Temple and Schur bounds for Fe₅ as a 5-site fragment of the face-centred cubic lattice

All 5 sites are Fe³⁺ (s = 5/2). H = Σ J Sᵢ·Sⱼ over 5 bonds (model values, cm⁻¹):
J = 50 on 2–4
J = 40 on 1–3, 1–4, 3–4, 4–5
Bound E(S), the lowest energy of total spin S, and find the ground state's spin.

Bounds are rounded outwards (lower ones down, upper ones up), and the squared elements w and the terms of Schur's sum are rounded up. Errors and differences come from the printed numbers.

With S(…) summing spins, H is H₀ = 40 S₁·S₃ + 40 S(1,2,3,5)·S₄ plus V = 10 S₂·S₄. If S(1,3), S(1,3,5) and S(1,2,3,5) have spins a, b and c, H₀ has Kambe's levels ε = 20 a(a+1) − 20 c(c+1) + 20 S(S+1) − 525. Also 10 S₂·S₄ ≥ −10×(5/2)×(5/2 + 1) = −87.5.

By Weyl, a sector's nth level is at least its nth ε − 87.5; ρ is this bound for n = 2. Its first Kambe state has ⟨H⟩ = η ≥ E, where each bond of V adds J × projection factors × the dot product of the groups it joins. V's squared elements w to other states follow from 6j symbols, and only nonzero ones are listed. Temple gives E ≥ η − Σw/(ρ − η) if η < ρ. The Schur complement gives E ≥ L if L < ρ and Σ w/(ε − 87.5 − L) ≤ η − L.

S = 9/2, 115 multiplets: (a, b, c) = (2, 9/2, 7) at ε = −1030, (3, 9/2, 7) at −910, (3, 11/2, 7) at −910, (1, 7/2, 6) at −830, …
  η = −1030 + 10×(5/14)×(−20) = −7710/7, between −1101.42858 and −1101.42857, and ρ = −997.5.
  To (2, 9/2, 6) at −750: w = 10²×30375/10192 < 298.03
  Temple: E ≥ −1101.42858 − 298.03/103.92857 ≥ −1104.297.
  Schur: L = −1102.553 works, as 298.03/265.053 ≤ 1.12442 ≤ 1.12442.

S = 7/2, 120 multiplets: (a, b, c) = (1, 7/2, 6) at ε = −1010, (2, 7/2, 6) at −930, (2, 9/2, 6) at −930, (0, 5/2, 5) at −810, …
  η = −1010 + 10×(5/12)×(−35/2) = −12995/12, between −1082.9167 and −1082.9166, and ρ = −1017.5.
  To (1, 7/2, 5) at −770: w = 10²×15925/6336 < 251.4
  Temple: E ≥ −1082.9167 − 251.4/65.4166 ≥ −1086.760.
  Schur: L = −1084.027 works, as 251.4/226.527 ≤ 1.1099 ≤ 1.1103.

S = 11/2, 100 multiplets: (a, b, c) = (3, 11/2, 8) at ε = −1010, (4, 11/2, 8) at −850, (4, 13/2, 8) at −850, (2, 9/2, 7) at −810, …
  η = −1010 + 10×(5/16)×(−45/2) = −1080.3125, and ρ = −937.5.
  To (3, 11/2, 7) at −690: w = 10²×10285/3072 < 334.8
  Temple: E ≥ −1080.3125 − 334.8/142.8125 ≥ −1082.657.
  Schur: L = −1081.415 works, as 334.8/303.915 ≤ 1.1017 ≤ 1.1025.

Diagonalization certifies −1102.38856 ≤ E(9/2) ≤ −1102.38855. Errors from that upper end, relative to η − E ≈ −1101.42857 + 1102.38855 = 0.95998, with Schur and Ritz keeping the lowest Kambe states exactly:
  Weyl: ≥ −1117.5 (1574%)
  Temple: ≥ −1104.297 (199%)
  1 to 3 states: ≥ −1102.553 (17%), ≤ −1101.42857 (100%)
  9 to 19 states: ≥ −1102.38927 (0.075%), ≤ −1102.3833 (0.55%)
Second-order perturbation theory, −1101.42857 − 298.03/280 ≈ −1102.493, is too low by 11% of η − E.

For other spins Weyl gives E(5/2) ≥ −1037.5 from (0, 5/2, 5), E(13/2) ≥ −1037.5 from (4, 13/2, 9), E(3/2) ≥ −937.5 from (0, 5/2, 4), and no less for the rest. So S = 9/2 is lowest, by between −1084.027 + 1102.38855 = 18.36155 and −1082.9166 + 1102.38856 = 19.47196 cm⁻¹.